A sum of squares for two coupled anharmonic coordinates

(a) A particle in two dimensions has H = −∇² + V with V = 2x⁴ + x²y²/4 + y⁴/2 − 4xy − y²/4 (ħ²/2m = 1). E₀ is its lowest energy. Enclose E₀ between a sum of squares and a Gaussian.
(b) As in (a), with V = 2x⁴ + x²y²/4 + 2y⁴ − 4xy − y²/4.
(c) As in (a), with V = 2x⁴ + x²y²/4 + 9y⁴ − 4xy − y²/4.

Bounds are rounded outwards (lower ones down, upper ones up). Gaps and percentages come from the rounded numbers as printed.

(a) For any real vector field W, H = ΣAᵢ†Aᵢ + U with Aᵢ = ∂ᵢ + Wᵢ and U = V + div W − |W|². So E₀ ≥ min U.

W = (x/2, y/2) has div W = 1 and |W|² = x²/4 + y²/4, so
  U = 2x⁴ + x²y²/4 + y⁴/2 − x²/4 − 4xy − y²/2 + 1
    = 2(x² − 3y²/16 − 5/16)² + (55/128)(y² − 111/55)² + (xy − 1)² + (x − y)² − 107/55
and E₀ ≥ −107/55 > −1.95.

W = (7x/5 − 4y/5, 4y/5 − 4x/5) has div W = 11/5 and |W|² = 13x²/5 − 88xy/25 + 32y²/25, so
  U = 2x⁴ + x²y²/4 + y⁴/2 − 13x²/5 − 12xy/25 − 153y²/100 + 11/5
    = 2(x² − 13/20)² + (1/2)(y² − 79/50)² + (1/4)(xy − 24/25)² + y²/20 − 309/2500
and E₀ ≥ −309/2500 > −0.13.

Upper bound. Let ψ² be Gaussian with covariance C = [[α, κ], [κ, β]] and mean 0, so that its kinetic energy is tr C⁻¹/4. Here ⟨V⟩ = 6α² + αβ/4 + κ²/2 + 3β²/2 − 4κ − β/4. With α = 1/3, β = 2/3 and κ = 1/6, E₀ ≤ (6/7 + 3/7) + (2/3 + 5/72 + 2/3 − 2/3 − 1/6) = 935/504 < 1.86.

So −0.13 ≤ E₀ ≤ 1.86, a gap of 53% of the zero-point energy (3.74). Numerically (uncertified) E₀ ≈ 1.624. On the same scale the lower bounds −1.95 and −0.13 miss it by 96% and 47%, and the upper by 6.3%.

(b) W = (x, y) has div W = 2 and |W|² = x² + y², so
  U = 2x⁴ + x²y²/4 + 2y⁴ − x² − 4xy − 5y²/4 + 2
    = 2(x² − 3y²/16 − 1/2)² + (247/128)(y² − 168/247)² + (xy − 1)² + (x − y)² − 97/247
and E₀ ≥ −97/247 > −0.40.

W = (5x/4 − 3y/4, 5y/4 − 3x/4) has div W = 5/2 and |W|² = 17x²/8 − 15xy/4 + 17y²/8, so
  U = 2x⁴ + x²y²/4 + 2y⁴ − 17x²/8 − xy/4 − 19y²/8 + 5/2
    = 2(x² − 17/32)² + 2(y² − 19/32)² + (1/4)(xy − 1/2)² + 299/256
and E₀ ≥ 299/256 > 1.16.

Upper bound. Here ⟨V⟩ = 6α² + αβ/4 + κ²/2 + 6β² − 4κ − β/4. With α = 1/3, β = 1/3 and κ = 1/12, E₀ ≤ (4/5 + 4/5) + (2/3 + 1/32 + 2/3 − 1/3 − 1/12) = 1223/480 < 2.55.

So 1.16 ≤ E₀ ≤ 2.55, a gap of 40% of the zero-point energy (3.48). Numerically (uncertified) E₀ ≈ 2.413. On the same scale the lower bounds −0.40 and 1.16 miss it by 81% and 36%, and the upper by 3.9%.

(c) W = (x, y) has div W = 2 and |W|² = x² + y², so
  U = 2x⁴ + x²y²/4 + 9y⁴ − x² − 4xy − 5y²/4 + 2
    = 2(x² − 5y²/16 − 1/2)² + (1127/128)(y² − 40/161)² + (3/2)(xy − 1/3)² + (x − 3y/2)² + y²/4 + 109/138
and E₀ ≥ 109/138 > 0.78.

W = (x − 2y/3, 2y − 2x/3) has div W = 3 and |W|² = 13x²/9 − 4xy + 40y²/9, so
  U = 2x⁴ + x²y²/4 + 9y⁴ − 13x²/9 − 169y²/36 + 3
    = 2(x² − 13/36)² + 9(y² − 169/648)² + x²y²/4 + 99239/46656
and E₀ ≥ 99239/46656 > 2.12.

Upper bound. Here ⟨V⟩ = 6α² + αβ/4 + κ²/2 + 27β² − 4κ − β/4. With α = 1/3, β = 1/6 and κ = 1/30, E₀ ≤ (75/98 + 75/49) + (2/3 + 13/900 + 3/4 − 2/15 − 1/24) < 3.56.

So 2.12 ≤ E₀ ≤ 3.56, a gap of 37% of the zero-point energy (3.92). Numerically (uncertified) E₀ ≈ 3.421. On the same scale the lower bounds 0.78 and 2.12 miss it by 67% and 33%, and the upper by 3.5%.